Anisotropic Rabi model: fifth level of a sector

A doublet (σz = ±1, σ₊ = σ₋† = |↑⟩⟨↓|) couples to an untruncated oscillator a. In units of a's quantum,
H = a†a + 1.5σz + (aσ₊ + a†σ₋) + 0.8(a†σ₊ + aσ₋).
Enclose the fifth-lowest eigenvalue E among the states that H connects to |0,↓⟩ (no quanta).

Bounds are rounded outwards (lower ones down, upper ones up). Gaps come from the printed numbers.

aσ₊ annihilates |0,↓⟩, and a†σ₊ and a†σ₋ alternately generate |0,↓⟩, |1,↑⟩, |2,↓⟩, |3,↑⟩, |4,↓⟩, …. In this chain d(n) = ⟨n|H|n⟩ and β(n) = ⟨n−1|H|n⟩², counting sites from 0.
|2j,↓⟩: d(2j) = 2j − 1.5, β(2j) = 2j.
|2j+1,↑⟩: d(2j+1) = (2j+1) + 1.5 = 2j + 2.5, β(2j+1) = 0.64(2j+1).
Thus d = −1.5, 2.5, 0.5, 4.5, 2.5, 6.5, 4.5, 8.5, … and β = 0, 0.64, 2, 1.92, 4, 3.2, 6, 4.48, ….

For any weight q > 0, a link can lower the energy by at most qψ(n)² + (β/q)ψ(n−1)², by a completed square. So H ≥ diag R, with R(n) = d(n) − q(n) − β(n+1)/q(n+1) and q(0) = 0. For the tail, q(2j) = 0.32(2j) and q(2j+1) = 0.32(2j+1) give
R(2j) = 2j − 1.5 − 0.32(2j) − 2 = 1.36j − 3.5,
R(2j+1) = 2j + 2.5 − 0.32(2j+1) − 3.125 = 1.36j − 0.945.
Beyond site 12, R(n) ≥ R(14) = 6.02 ≥ x = 3.259, so there the pivots of H − x, eliminated inwards by p(n) = d(n) − x − β(n+1)/p(n+1), are at least q(n). From q(13) = 4.16, rounding down:
p(12): 7.241 − 8.32/4.16 → 5.241
p(11): 9.241 − 12/5.241 → 6.951
p(10): 5.241 − 7.04/6.951 → 4.228
p(9): 7.241 − 10/4.228 → 4.875
p(8): 3.241 − 5.76/4.875 → 2.059
p(7): 5.241 − 8/2.059 → 1.355
p(6): 1.241 − 4.48/1.355 → −2.066
p(5): 3.241 + 6/2.066 → 6.145
p(4): −0.759 − 3.2/6.145 → −1.28
p(3): 1.241 + 4/1.28 → 4.366
p(2): −2.759 − 1.92/4.366 → −3.199
p(1): −0.759 + 2/3.199 → −0.134
p(0): −4.759 + 0.64/0.134 → 0.017
With four negative pivots, Sylvester's law of inertia allows at most four levels below x, so E ≥ 3.259.

Cutting the chain after site 12 can only raise each level (Ritz). At x = 3.261, rounding up:
p(12): 7.239 → 7.239
p(11): 9.239 − 12/7.239 → 7.582
p(10): 5.239 − 7.04/7.582 → 4.311
p(9): 7.239 − 10/4.311 → 4.92
p(8): 3.239 − 5.76/4.92 → 2.069
p(7): 5.239 − 8/2.069 → 1.373
p(6): 1.239 − 4.48/1.373 → −2.023
p(5): 3.239 + 6/2.023 → 6.205
p(4): −0.761 − 3.2/6.205 → −1.276
p(3): 1.239 + 4/1.276 → 4.374
p(2): −2.761 − 1.92/4.374 → −3.199
p(1): −0.761 + 2/3.199 → −0.135
p(0): −4.761 + 0.64/0.135 → −0.02
Five are negative, so E < 3.261.

Likewise, with more digits and enough sites to converge, for levels 1 to 6:
level | uncoupled | lower | upper
1 | −1.5 | −1.7056 | −1.7055
2 | 0.5 | −0.5794 | −0.5793
3 | 2.5 | 0.8299 | 0.8300
4 | 2.5 | 2.3366 | 2.3367
5 | 4.5 | 3.2597 | 3.2598
6 | 4.5 | 3.9464 | 3.9465
Levels 5 and 6 stay at least 0.686 apart.

Levels 4 to 6 have the mean spacing D ≈ 0.805. Each row is a separate certificate, whose pivots keep more digits than the worked ones.
last site kept | lower (pivots) | upper (chain cut there) | gap/D | time
4 | 0.58 (tail) | 6.03 | 6.8 | 3 ms
6 | 1.94 (tail) | 3.40 | 1.8 | 3 ms
8 | 3.231 | 3.274 | 0.053 | 3 ms
10 | 3.2551 | 3.2615 | 0.0080 | 3 ms
13 | 3.259696 | 3.259725 | 3.6e-5 | 3 ms
16 | 3.259712360 | 3.259712399 | 4.8e-8 | 4 ms
(tail): set by the least R further out.

The uncertified eigenvector's largest weights are 74.0% on |1,↑⟩, 14.5% on |2,↓⟩ and 3.6% on |4,↓⟩, with ⟨a†a⟩ ≈ 1.55 and ⟨σz⟩ ≈ 0.545.